Both bounds from the moments of r₁₂: masses 2 and 1 with the repulsion e^(−r)/(2r)

In the 3D continuum, two particles around a fixed centre have, in scaled units,
H = p₁²/4 + p₂²/2 − 1/r₁ − 1/r₂ + V, with V = e^(−r₁₂)/(2r₁₂).
Bound the lowest energy E.

Final and intermediate bounds are rounded outwards (lower ones down, upper ones up), with their terms rounded in the safe direction and Δ down. Gaps come from the printed bounds.

1. The bare state. Without V the ground state is φ = exp(−2r₁ − r₂), at −3/2, and the next level is 3/8 higher. That alone gives E ≥ −1.5. Convolving the two clouds gives u = r₁₂ the density −(128u/27 − 64u²/9)e^(−2u) + (128u/27 + 32u²/9)e^(−4u), so
⟨u⟩ = 185/108, ⟨u²⟩ = 15/4, ⟨u³⟩ = 1439/144, ⟨u⁴⟩ = 1005/32;
⟨ue^(u)⟩ = 24640/729, ⟨u²e^(u)⟩ = 104192/729, ⟨u³e^(u)⟩ = 179968/243, ⟨u⁴e^(u)⟩ ≈ 4553.062, ⟨u⁵e^(u)⟩ ≈ 32430.96;
⟨e^(−u)/u⟩ = 608/2025, ⟨e^(−u)⟩ = 832/3375, ⟨ue^(−u)⟩ ≈ 0.2855682, ⟨u²e^(−u)⟩ ≈ 0.4239838, ⟨u³e^(−u)⟩ ≈ 0.7660475.

2. Lower bounds. For any f(u), write ⟨f⟩φ as fφ plus a part orthogonal to φ. A state's overlap with the first is limited by its ⟨V⟩, and with the second by its excitation energy, through Cauchy–Schwarz. So E ≥ −3/2 + Δ whenever 0 < Δ < 3/8 and ⟨f⟩²/Δ ≥ ⟨f²/V⟩ + Var f/(3/8 − Δ).
f = 1 is Bazley's choice: ⟨1/V⟩ ≤ 67.600 allows Δ = 0.0147, so E ≥ −1.4853.
f = 1 − 0.17u: f² = 1 − 0.34u + 0.0289u², ⟨f⟩ ≥ 0.70879, ⟨f²/V⟩ ≤ 13.218 and Var f ≤ 0.02358. As 0.70879²/0.0378 ≥ 13.218 + 0.02358/(3/8 − 0.0378), E ≥ −1.4622.
f = 1 − 0.33u + 0.024u²: f² = 1 − 0.66u + 0.1569u² − 0.01584u³ + 0.000576u⁴, ⟨f⟩ ≥ 0.52472, ⟨f²/V⟩ ≤ 4.4617 and Var f ≤ 0.04229. As 0.52472²/0.0599 ≥ 4.4617 + 0.04229/(3/8 − 0.0599), E ≥ −1.4401.

3. Upper bounds. The trial state g(u)φ lies ⟨(3/4)g′² + Vg²⟩/⟨g²⟩ above −3/2.
g = 1: E ≤ −3/2 + 0.15013 ≤ −1.3498.
g = 1 + 0.23u: g² = 1 + 0.46u + 0.0529u² and g′² = 0.0529, so E ≤ −3/2 + (0.03968 + 0.21438)/1.9863 ≤ −1.3720.
A quadratic term would gain less than 0.0003 (uncertified).

Result: −1.4401 ≤ E ≤ −1.3720. Relative to the trial energy's rise above step 1, 0.128, the gaps are 88.5% (constant f), 70.5% (linear f) and 53.2% (quadratic f).

Second case. Two particles around a fixed centre have, in scaled units,
H = p₁²/4 + p₂²/2 − 1/r₁ − 1/r₂ + V, with V = e^(−r₁₂)/(3r₁₂).

1. The bare state. As in the last case.

2. Lower bounds. Now E ≥ −3/2 + Δ whenever 0 < Δ < 3/8 and ⟨f⟩²/Δ ≥ ⟨f²/V⟩ + Var f/(3/8 − Δ).
f = 1 is Bazley's choice: ⟨1/V⟩ ≤ 101.40 allows Δ = 0.00986, so E ≥ −1.49014.
f = 1 − 0.17u: f² = 1 − 0.34u + 0.0289u², ⟨f⟩ ≥ 0.70879, ⟨f²/V⟩ ≤ 19.827 and Var f ≤ 0.02358. As 0.70879²/0.02525 ≥ 19.827 + 0.02358/(3/8 − 0.02525), E ≥ −1.47475.
f = 1 − 0.33u + 0.024u²: f² = 1 − 0.66u + 0.1569u² − 0.01584u³ + 0.000576u⁴, ⟨f⟩ ≥ 0.52472, ⟨f²/V⟩ ≤ 6.6925 and Var f ≤ 0.04229. As 0.52472²/0.04037 ≥ 6.6925 + 0.04229/(3/8 − 0.04037), E ≥ −1.45963.

3. Upper bounds. The trial state g(u)φ lies ⟨(3/4)g′² + Vg²⟩/⟨g²⟩ above −3/2.
g = 1: E ≤ −3/2 + 0.10009 = −1.39991.
g = 1 + 0.14u: g² = 1 + 0.28u + 0.0196u² and g′² = 0.0196, so E ≤ −3/2 + (0.0147 + 0.12496)/1.5531 ≤ −1.41007.
A quadratic term would gain less than 0.0002 (uncertified).

Result: −1.45963 ≤ E ≤ −1.41007. Relative to the trial energy's rise above step 1, 0.08993, the gaps are 89.0% (constant f), 71.9% (linear f) and 55.1% (quadratic f).

Third case. Two particles around a fixed centre have, in scaled units,
H = p₁²/4 + p₂²/2 − 1/r₁ − 1/r₂ + V, with V = e^(−r₁₂)/(4r₁₂).

1. The bare state. As in the last case.

2. Lower bounds. Now E ≥ −3/2 + Δ whenever 0 < Δ < 3/8 and ⟨f⟩²/Δ ≥ ⟨f²/V⟩ + Var f/(3/8 − Δ).
f = 1 is Bazley's choice: ⟨1/V⟩ ≤ 135.20 allows Δ = 0.00739, so E ≥ −1.49261.
f = 1 − 0.17u: f² = 1 − 0.34u + 0.0289u², ⟨f⟩ ≥ 0.70879, ⟨f²/V⟩ ≤ 26.436 and Var f ≤ 0.02358. As 0.70879²/0.01895 ≥ 26.436 + 0.02358/(3/8 − 0.01895), E ≥ −1.48105.
f = 1 − 0.33u + 0.024u²: f² = 1 − 0.66u + 0.1569u² − 0.01584u³ + 0.000576u⁴, ⟨f⟩ ≥ 0.52472, ⟨f²/V⟩ ≤ 8.9233 and Var f ≤ 0.04229. As 0.52472²/0.03043 ≥ 8.9233 + 0.04229/(3/8 − 0.03043), E ≥ −1.46957.

3. Upper bounds. The trial state g(u)φ lies ⟨(3/4)g′² + Vg²⟩/⟨g²⟩ above −3/2.
g = 1: E ≤ −3/2 + 0.075062 ≤ −1.42493.
g = 1 + 0.1u: g² = 1 + 0.2u + 0.01u² and g′² = 0.01, so E ≤ −3/2 + (0.0075 + 0.088102)/1.3800 ≤ −1.43072.
A quadratic term would gain less than 0.0002 (uncertified).

Result: −1.46957 ≤ E ≤ −1.43072. Relative to the trial energy's rise above step 1, 0.06928, the gaps are 89.3% (constant f), 72.6% (linear f) and 56.1% (quadratic f).